Lower bounds from spin-reflection positivity for a 12-site piece of the triangular lattice in the attractive Hubbard model

The sites, with one orbital each, lie on a triangular grid:

 1   2   3
   4       5
 6   7       8   9
      10  11  12

The 16 nearest-neighbour bonds are 1–2–3, 6–7, 8–9, 10–11–12, 1–4, 2–4, 3–5, 4–6, 4–7, 5–8, 7–10, 8–11, 8–12 and 9–12. The Hamiltonian is H = −t Σ hᵢⱼ + U Σ nᵢ↑nᵢ↓, where hᵢⱼ = Σσ (c†ᵢσ cⱼσ + h.c.) hops along a bond. Here t = −1 and U = −6, so energies are in units of |t|.

E(N) is the lowest energy of this finite lattice model with N electrons. We certify E(4) and its even neighbours.

Bounds are rounded outwards (lower ones down, upper ones up), unless marked ≈. Differences and percentages come from the printed numbers, and errors marked < are rounded up.

Every multiplet of 4 electrons has a state with two of each spin. Its amplitudes form a 66×66 matrix W, indexed by the up and down occupations a and b. H acts as L(W) = TW + WT + D∘W, where T is the one-body operator for two spinless fermions, ∘ multiplies entries and D(a, b) = −6a·b. So D is minus a Gram matrix.

Replacing a Hermitian W by |W| can't raise that term and changes no other, so some lowest state has W₀ ⪰ 0 (Lieb). If W ≻ 0 and L(W) ⪰ eW, then E(4) tr(W₀W) = tr(W₀L(W)) ≥ e tr(W₀W). This matrix form of Barta's bound needs only 66×66 factorizations for 4,356 amplitudes. The one-electron levels are −2.101, −1.716, −1.618, −1.243, −1.191, −0.458, −0.268, 0.618, 0.882, 1.627, 2.625 and 2.843. W = 1 has L(W) = 2T − 12, so the lowest two give e ≈ 2×(−3.817) − 12 = −19.634. The best determinant found gives −14.24111 and a converged Lanczos vector −14.83810. Errors below are measured from the latter, as shares of the correlation energy between the two, 0.59699.

The matrix exp(−βT) is a number-projected BCS state, and multiplying its entries by exp(−gD), a Gutzwiller factor, keeps it positive. With tr W² = 1 and δ = 10⁻⁷ added to the diagonal, the largest e and the Rayleigh quotient bracket E(4) (a dash is below −100):

β | g = 0 | g = 0.05 | g = 0.1 | g = 0.2 | g = 0.3
0.15 | [−17.0, −13.99] | [−17.5, −13.6] | [−18.0, −13.2] | [−18.7, −12.7] | [−19.1, −12.4]
0.3 | [−20.0, −14.50] | [−16.1, −14.37] | [−16.8, −14.05] | [−17.9, −13.3] | [−18.6, −12.7]
0.4 | [−34, −14.41] | [−15.59, −14.54] | [−16.2, −14.34] | [−17.4, −13.6] | [−18.3, −12.9]
0.7 | [–, −13.6] | [−27, −14.42] | [−15.59, −14.63] | [−16.5, −14.11] | [−17.6, −13.3]
1.5 | [–, −12.2] | [−37, −13.5] | [−21.5, −14.32] | [−16.7, −14.42] | [−17.0, −13.7]
3 | [–, −11.3] | [−44, −12.6] | [−27, −13.6] | [−19.3, −14.30] | [−17.9, −13.8]

The best lower bound here, at β = 0.4 and g = 0.05, errs by 126%, and the best upper bound, at β = 0.7 and g = 0.1, by 35%. Lanczos vectors grown from W = 1 needn't be positive, so δ is tuned for their lower bounds.

steps | least eigenvalue of W | δ | E(4) ≥ | error | E(4) ≤ | error
4 | 0.01 | 0.03 | −15.64 | 134% | −14.575 | 44%
8 | −2×10⁻⁴ | 0.03 | −15.68 | 141% | −14.770 | 11%
12 | 0.007 | 0.01 | −15.56 | 121% | −14.819 | 3.2%
16 | 0.006 | 0.003 | −15.25 | 69% | −14.8350 | 0.52%
24 | 0.004 | 3×10⁻⁴ | −14.98 | 24% | −14.83804 | 0.010%
32 | 0.004 | 10⁻⁴ | −14.850 | 2.0% | −14.83810 | <0.002%

After 110 Lanczos steps, W's eigenvalues begin 0.617, 0.346, 0.311, 0.290 and 0.197. With δ = 10⁻⁷ it proves −14.83812 ≤ E(4) ≤ −14.83810, in 0.07 s. Other sectors go the same way.

N | size of W | free electrons | E(N) ≥ | E(N) ≤ | E(N) − E(N − 2)
2 | 12 | −4.202 | −7.4570 | −7.4569 | –
4 | 66 | −7.634 | −14.8382 | −14.8381 | [−7.3813, −7.3811]
6 | 220 | −10.870 | −21.9757 | −21.9756 | [−7.1376, −7.1374]
8 | 495 | −13.356 | −28.9730 | −28.9729 | [−6.9974, −6.9972]

So at N = 4 the next pair costs 0.2435 to 0.2439 more than the last, against 0.196 for free electrons.